Contact forces on a line: energy bounds for AAAABC with masses 2 : 2 : 1

Particles on a continuous line, at zero total momentum, have H = Σpᵢ²/2mᵢ − Σgᵢⱼ δ(xᵢ − xⱼ), with ħ = 1, masses m_A = 2, m_B = 2 and m_C = 1, and couplings g_AA = 3, g_AB = 3, g_AC = 2 and g_BC = 4. Like particles are bosons. Bound the bottom E of the spectrum of AAAABC, and test its stability.

Bounds given as decimals are rounded outwards (lower ones down, upper ones up), and decimal values of ε down. Percentages come from the printed numbers.

Pairs. If the kinetic energy is shared out as Σaᵢⱼpᵢⱼ², with pᵢⱼ conjugate to xᵢ − xⱼ, each attractive pair contributes at least −g²/4a. With μ the reduced mass, the naive a = 1/(10μ) drops the pairs' overall motion, and Hall and Post's a = (mᵢ + mⱼ)/(2μΣm) does not. Their optimized version also mixes spectators' momenta into each pᵢⱼ (particles are numbered alphabetically). Percentages are gaps to the best upper bound, relative to its size.
The attractive pairs AA, AB, AC and BC get a = (1/10, 1/10, 3/20, 3/20) and E ≥ 6 × (−45/2) + 4 × (−45/2) + 4 × (−20/3) − 80/3 = −835/3 (123%), or a = (2/11, 2/11, 9/44, 9/44) and E ≥ 6 × (−99/8) + 4 × (−99/8) + 4 × (−44/9) − 176/9 = −5863/36 (31%). With p₁₂ = (p₁ − p₂)/2, p₁₅ = (p₁ − p₅)/2 − (1/24)p₆, p₁₆ = (p₁ − p₆)/2 + (1/5)(p₂ + p₃ + p₄) + (7/40)p₅ and p₅₆ = (p₅ − p₆)/2 + (4/19)(p₁ + p₂ + p₃ + p₄), the shares can be a = (0.1905, 0.1795, 0.1619, 0.3039), rounded down, and E ≥ −158.9 (27%).

Orderings. Cut space into the orderings of the particles, and split each contact's g into shares y and y′ for the two orderings that meet there. In one ordering, give the particles numbers u that step up by y from left to right. Completing the squares |∂ᵢΨ + 2mᵢuᵢΨ|², with Σmu shifted to 0, absorbs those shares and leaves the energy ε = −2[Σmu² − (Σmu)²/Σm], so E ≥ min ε. One choice is y = g/2. Another is Barta's, 2mᵢuᵢ = −∂ᵢ ln ψ for ψ = exp(−Σκᵢⱼ|xᵢ − xⱼ|) with κ = μg, and then ε is ψ's local energy. Mirror images are counted together.
Here κ = 3 (AA), 3 (AB), 4/3 (AC) and 8/3 (BC).
ordering | ε for y = g/2 | 2mu from ψ | its ε
AAAABC | −1490/11 | −40/3, −22/3, −4/3, 14/3, 28/3, 8 | −1058/9
AAAACB | −142 | −40/3, −22/3, −4/3, 14/3, 8/3, 44/3 | −1090/9
AAABAC | −1310/11 | −40/3, −22/3, −4/3, 10/3, 32/3, 8 | −1094/9
AAABCA | −1670/11 | −40/3, −22/3, −4/3, 10/3, 16/3, 40/3 | −1078/9
AAACAB | −1214/11 | −40/3, −22/3, −4/3, 0, 22/3, 44/3 | −1130/9
AAACBA | −1706/11 | −40/3, −22/3, −4/3, 0, 26/3, 40/3 | −1094/9
AABAAC | −1310/11 | −40/3, −22/3, −8/3, 14/3, 32/3, 8 | −1130/9
AABACA | −1246/11 | −40/3, −22/3, −8/3, 14/3, 16/3, 40/3 | −1114/9
AABCAA | −1742/11 | −40/3, −22/3, −8/3, 8/3, 22/3, 40/3 | −1090/9
AACAAB | −1214/11 | −40/3, −22/3, −8/3, 4/3, 22/3, 44/3 | −1162/9
AACABA | −1214/11 | −40/3, −22/3, −8/3, 4/3, 26/3, 40/3 | −1126/9
ABAAAC | −1310/11 | −40/3, −26/3, −4/3, 14/3, 32/3, 8 | −1166/9
ABAACA | −1246/11 | −40/3, −26/3, −4/3, 14/3, 16/3, 40/3 | −1150/9
ACAAAB | −1246/11 | −40/3, −16/3, −14/3, 4/3, 22/3, 44/3 | −1186/9
BAAAAC | −1310/11 | −44/3, −22/3, −4/3, 14/3, 32/3, 8 | −1202/9
Halving is limited by AABCAA, where u = (0, 3/2, 3, 5, 6, 15/2) and E ≥ −2[232 − 41²/11] = −1742/11 (27%). Barta's choice is limited by BAAAAC, and gives E ≥ −1202/9 (7.0%).

Best shares. Maximizing min ε, with y + y′ ≥ g at each contact, is a convex problem, whose solution is rounded here. The last column compares its multipliers with the orderings' probabilities in the best one-term trial state shown below, each rounded so that they add up to 1.
ordering | y | ε | probability
AAAABC | 1.5, 1.5, 1.5, 1.313, 1.793 | −124.9 | 0.101 / 0.109
AAAACB | 1.5, 1.5, 1.5, 0.378, 2.207 | −124.9 | 0.057 / 0.059
AAABAC | 1.5, 1.5, 1.344, 1.687, 1.383 | −124.8 | 0.098 / 0.101
AAABCA | 1.5, 1.5, 1.249, 1.904, 0.617 | −124.8 | 0.058 / 0.061
AAACAB | 1.5, 1.5, 0.562, 1.622, 1.779 | −124.9 | 0.047 / 0.047
AAACBA | 1.5, 1.5, 0.444, 2.096, 1.221 | −124.9 | 0.050 / 0.052
AABAAC | 1.5, 1.361, 1.656, 1.5, 1.294 | −124.9 | 0.096 / 0.095
AABACA | 1.5, 1.283, 1.751, 1.474, 0.706 | −124.9 | 0.057 / 0.057
AABCAA | 1.5, 1.229, 2, 0.526, 1.5 | −124.8 | 0.050 / 0.052
AACAAB | 1.5, 0.718, 1.438, 1.5, 1.737 | −124.8 | 0.046 / 0.044
AACABA | 1.5, 0.622, 1.556, 1.771, 1.263 | −124.9 | 0.048 / 0.049
ABAAAC | 1.37, 1.639, 1.5, 1.5, 1.223 | −124.9 | 0.094 / 0.090
ABAACA | 1.304, 1.717, 1.5, 1.378, 0.777 | −124.8 | 0.055 / 0.054
ACAAAB | 0.855, 1.282, 1.5, 1.5, 1.696 | −124.9 | 0.052 / 0.049
BAAAAC | 1.63, 1.5, 1.5, 1.5, 1.145 | −124.9 | 0.091 / 0.081
So E ≥ −124.9, and with six decimals in y, E ≥ −124.812 (0.026%, 0.1 s).

Upper bounds. The state exp(−Σ c × gap between neighbours) is continuous if each rate c depends only on the two groups that the gap separates, and an ordering then has weight Π1/c, as does its mirror image.
Barta's ψ has c = 40/3 (A|AAABC), 44/3 (B|AAAAC), 8 (C|AAAAB), 62/3 (AA|AABC), 22 (AB|AAAC), 56/3 (AC|AAAB), 52/3 (BC|AAAA), 22 (AAA|ABC) and 70/3 (AAB|AAC), and the weighted mean of its ε gives E ≤ −124.6. A sum of six such terms gives −124.780 (5.5 s).

Result. The same method bounds the fragments, whose energies are the break-up thresholds. For the whole cluster, −124.812 ≤ E ≤ −124.780. The thresholds obey E(AAAAB) ≥ −90.000, E(AAABC) ≥ −69.554, E(AAAAC) ≥ −61.634 and E(AAAA) + E(BC) ≥ −50.334, and the rest are no lower than the last, so AAAABC is stable by at least 34.